Ising model on the ruby lattice, with J₁, J₂ and Y

The infinite ruby lattice has sites (−1,−1), (2,−1), (1,1), (3,1), (−1,2), (1,3), repeated with periods (5,0) and (0,5), with metric R² = x² + xy + y². Each site has a spin σ = ±1, and H = Σ J σᵢσⱼ + Σ Y σᵢσⱼσₖσₗ, counting each pair once, with couplings labelled by symmetry class. Y acts on every image of the 4-site cluster (2,−1), (1,1), (3,1), (1,3) (2 per site).

class | R² | example | pairs per site
1 | 3 | (2,−1) to (1,1) | 1
2 | 4 | (1,1) to (3,1) | 1

Bound the ground-state energy per site, E₀, for (J₁, J₂, Y) = (4, 2, −1), (−3, 1, 1), (−4, 1, −1) and (2, 1, 1).

With spatial averages C = ⟨σᵢσⱼ⟩ and U = ⟨σᵢσⱼσₖσₗ⟩, the energy per site is E = J₁C₁ + J₂C₂ + 2YU. An inequality that holds in every state of a small cluster can be averaged over all the cluster's symmetry images. That makes it a linear constraint on these moments in any configuration, periodic or not. Below, a, b, c, … are the values on a cluster's sites, in order, and brackets give the classes of their pairs. Each step adds a constraint that the last optimum violates, and minimizes E again. The steps were picked from a wider search, with the final certificate known.

For (4, 2, −1), E = 4C₁ + 2C₂ − 2U. Term by term, E ≥ −8 at the moments (C₁, C₂, U) = (−1, −1, 1).
On the equilateral triangle a (1,1), b (3,1), c (1,3) [all pairs in class 2], ⟨(a+b+c)²⟩ = 3 + 6C₂ ≥ 1, as the sum is odd, so L₁ = 1 + 3C₂ ≥ 0. It was −2 at the last optimum; now linear programming gives E ≥ −20/3 at (−1, −1/3, 1).
On the 4-site cluster a (2,−1), b (1,1), c (3,1), d (1,3), add these lines, whose means follow the arrows:
  ab → C₁
  −cd → −C₂
  −abcd → −U
Over 2⁴ states the least sum is −1, so L₂ = 1 + C₁ − C₂ − U ≥ 0. It was −2/3; now E ≥ −16/3 at (−1, −1/3, 1/3).
The certificate is E + 16/3 = (4/3)L₁ + 2L₂ + 2(1 + C₁), in which no term is negative. From above, a search of periodic cells suggests σ = −1 only where y ≡ 1, 4, 7, 8 mod 10 (12-site cell). Per cell 12 of 12 and 8 of 12 pairs are antiparallel, which matches the optimum, so E₀ = −16/3.
Relative to the ordering energy (a uniformly random configuration’s energy minus this one’s), 16/3, the gap went 50%, 25%, 0, and dropping one constraint reopens it to 50% (L₁) or 25% (L₂). For general couplings the multipliers are (J₂ − 2Y)/3 on L₁, −2Y on L₂ and J₁ + 2Y on (1 + C₁). Varying Y alone, the proof holds for −2 ≤ Y ≤ 0.

For (−3, 1, 1), E = −3C₁ + C₂ + 2U. With L₁ and L₂, E ≥ −16/3 at (1, −1/3, −1).
On the sites of L₂, add:
  −ab → −C₁
  −cd → −C₂
  abcd → U
Over 2⁴ states the least sum is −1, so L₃ = 1 − C₁ − C₂ + U ≥ 0. It was −2/3; now E ≥ −4 at (1, −1/3, −1/3).
The certificate is E + 4 = L₁ + 2L₃ + (1 − C₁). Take σ = −1 only where y ≡ 1, 2, 8, 9 mod 10 (12-site cell). Per cell 0 of 12 and 8 of 12 pairs are antiparallel, which matches the optimum, so E₀ = −4.
Relative to the ordering energy, 4, the gap went 33%, 0, and dropping one constraint reopens it to 50% (L₁) or 33% (L₃). The simpler choice of σ = +1 everywhere has moments (1, 1, 1), so the certificate's nonzero term is L₁ = 4, and it lies 4 above the lower bound.

For (−4, 1, −1), E = −4C₁ + C₂ − 2U. With L₁ to L₃, E ≥ −19/3 at (1, −1/3, 1).
On the sites of L₂, add:
  −ab → −C₁
  cd → C₂
  −abcd → −U
Over 2⁴ states the least sum is −1, so L₄ = 1 − C₁ + C₂ − U ≥ 0. It was −4/3; now E ≥ −5 at (1, 1, 1).
The certificate is E + 5 = L₄ + 3(1 − C₁) + (1 − U). Take σ = +1 everywhere. Per cell 0 of 6 and 0 of 6 pairs are antiparallel, which matches the optimum, so E₀ = −5.
Relative to the ordering energy, 5, the gap went 27%, 0, and dropping one constraint reopens it to 27% (L₄). As C₂ = 1 + L₄ − (1 − C₁) − (1 − U), and C₂ ≤ 1 always, any configuration within ε of E₀ has 1 − ε ≤ C₂ ≤ 1.

For (2, 1, 1), E = 2C₁ + C₂ + 2U. With L₁ to L₄, E ≥ −13/3 at (−1, −1/3, −1).
On the sites of L₂, add:
  ab → C₁
  cd → C₂
  abcd → U
Over 2⁴ states the least sum is −1, so L₅ = 1 + C₁ + C₂ + U ≥ 0. It was −4/3; now E ≥ −3 at (−1, 1, −1).
The certificate is E + 3 = L₅ + (1 + C₁) + (1 + U). Take σ = −1 only where x ≡ 2, 4 mod 5 (6-site cell). Per cell 6 of 6 and 0 of 6 pairs are antiparallel, which matches the optimum, so E₀ = −3.
Relative to the ordering energy, 3, the gap went 44%, 0, and dropping one constraint reopens it to 44% (L₅). For general couplings the multipliers are J₂ on L₅, J₁ − J₂ on (1 + C₁) and 2Y − J₂ on (1 + U). Varying J₂ alone, the proof holds for 0 ≤ J₂ ≤ 2. Above 2 the structure is beaten by σ = −1 only where y ≡ 1, 4, 7, 8 mod 10 (12-site cell), with moments (−1, −1/3, 1/3).

The searches whose results were kept took 0.4 s.